A correlation in the Ising ferromagnet on the quartz net

The infinite quartz net has sites A, B and C in each cell (x,y,z). The bonds are A–B, A–B(−1,0,0), A–C(−1,0,−1), A–C(0,−1,−1), B–C, B–C(0,−1,0) and their translates, where a bare letter means cell 0. Each site has a spin + or −, and δᵢⱼ is 1 for equal spins and 0 otherwise. The Boltzmann weight has a factor (5/3)^δᵢⱼ for each bond. Up to a shift of the energy's zero, that is H = −ΣJσᵢσⱼ with βJ = 0.255. Bound ⟨δᵢⱼ⟩ on sites B and C, averaged over the lattice's symmetries, in any periodic Gibbs state.

Bounds are rounded outwards (lower ones down, upper ones up), and the gaps between them come from the printed numbers.

Averaging over lattice symmetries and reversing all spins keeps a state Gibbs. In a Gibbs state any finite set of free sites has Boltzmann probabilities given its boundary (the Dobrushin–Lanford–Ruelle equations), but the boundary's distribution is unknown. So any quantity's average lies between its least and greatest conditional mean, and terms that average to zero by symmetry may be added to it first. The tables give these conditional means, with one boundary state for each distinct row of means, and in each ⟨X⟩ is the wanted average.

Let site 0 = A be free, with the boundary 1 = B, 2 = B(−1,0,0), 3 = C(−1,0,−1), 4 = C(0,−1,−1). Take X = (δ₀₁ + δ₀₂ + δ₀₃ + δ₀₄)/4.
boundary | odds +:− | X
++++ | 625:81 | 625/706
+++− | 25:9 | 21/34
++−− | 1:1 | 1/2
X is least at ++−−, so ⟨X⟩ ≥ 1/2. X is greatest at ++++, so ⟨X⟩ ≤ 625/706.

Let sites 0 = B(−1,0,0) and 1 = A be free, with the boundary 2 = A(−1,0,0), 3 = C(−1,0,0), 4 = C(−1,−1,0), 5 = B, 6 = C(−1,0,−1), 7 = C(0,−1,−1). Take X = δ₀₁ and Y = (δ₀₂ + δ₀₃ + δ₀₄ + δ₁₅ + δ₁₆ + δ₁₇)/6. By symmetry ⟨X⟩ = ⟨Y⟩.
boundary | odds ++:+−:−+:−− | X | Y | X − (4/9)(X − Y) | X + (7/8)(X − Y)
++++++ | 15625:2025:2025:729 | 8177/10202 | 8825/10202 | 0.830 | 3805/5101
+++++− | 625:225:81:81 | 353/506 | 97/138 | 0.700 | 0.693
++++−− | 625:625:81:225 | 425/778 | 513/778 | 0.597 | 0.447
+++−−− | 5625:15625:729:5625 | 0.408 | 0.770 | 0.569 | 0.091
++−++− | 25:9:9:9 | 17/26 | 43/78 | 0.608 | 0.744
++−+−− | 25:25:9:25 | 25/42 | 67/126 | 643/1134 | 0.651
X − (4/9)(X − Y) is least at ++−+−−, so ⟨X⟩ ≥ 643/1134. X + (7/8)(X − Y) is greatest at ++++++, so ⟨X⟩ ≤ 3805/5101.

Using every such identity gives a linear program for the boundary states' probabilities. Each row below adds one set of free sites, which replaces any that it contains. Gaps are relative to |⟨δᵢⱼ⟩ − 1/2|, the distance from random states, which is 0.127 at the Monte Carlo estimate ⟨δᵢⱼ⟩ ≈ 0.627.
region added | unknowns | ⟨δᵢⱼ⟩ ≥ | ⟨δᵢⱼ⟩ ≤ | gap | time
each single site | 5 | 0.500 | 0.886 | 304% | <0.01 s
B(−1,0,0), A | 20 | 0.567 | 0.746 | 141% | 0.01 s
A, B, A(1,0,0) | 72 | 0.580 | 0.726 | 115% | 0.03 s
C(−1,−1,0), B(−1,0,0), A | 144 | 0.588 | 0.702 | 90% | 0.09 s
C(−1,0,−1), B(−1,1,−1), A(0,1,−1), A | 344 | 0.589 | 0.698 | 86% | 0.2 s
C(0,−1,−1), B(0,−1,0), A(1,−1,0), A, B | 800 | 0.603 | 0.680 | 61% | 2 s
C(0,−1,−1), B(0,−1,0), C(0,−1,0), A(1,−1,0), A, B | 832 | 0.606 | 0.672 | 52% | 2 s

In row 5, the range is [0.448, 0.774] from one region and its own symmetries alone, the same with identities between single sites and [0.589, 0.698] with those between pairs. The largest shifts, in total variation, that each neighbour alone can cause in a site's distribution sum to as much as 4×4/17 ≈ 0.941, so Dobrushin's criterion proves the Gibbs state unique. With the weight (5/3)^(δᵢⱼ) changed to w^(δᵢⱼ), row 5 gives [0.540, 0.552] at w = 6/5, [0.559, 0.589] at w = 4/3, [0.622, 0.920] at w = 5/2 and [0.640, 0.991] at w = 4.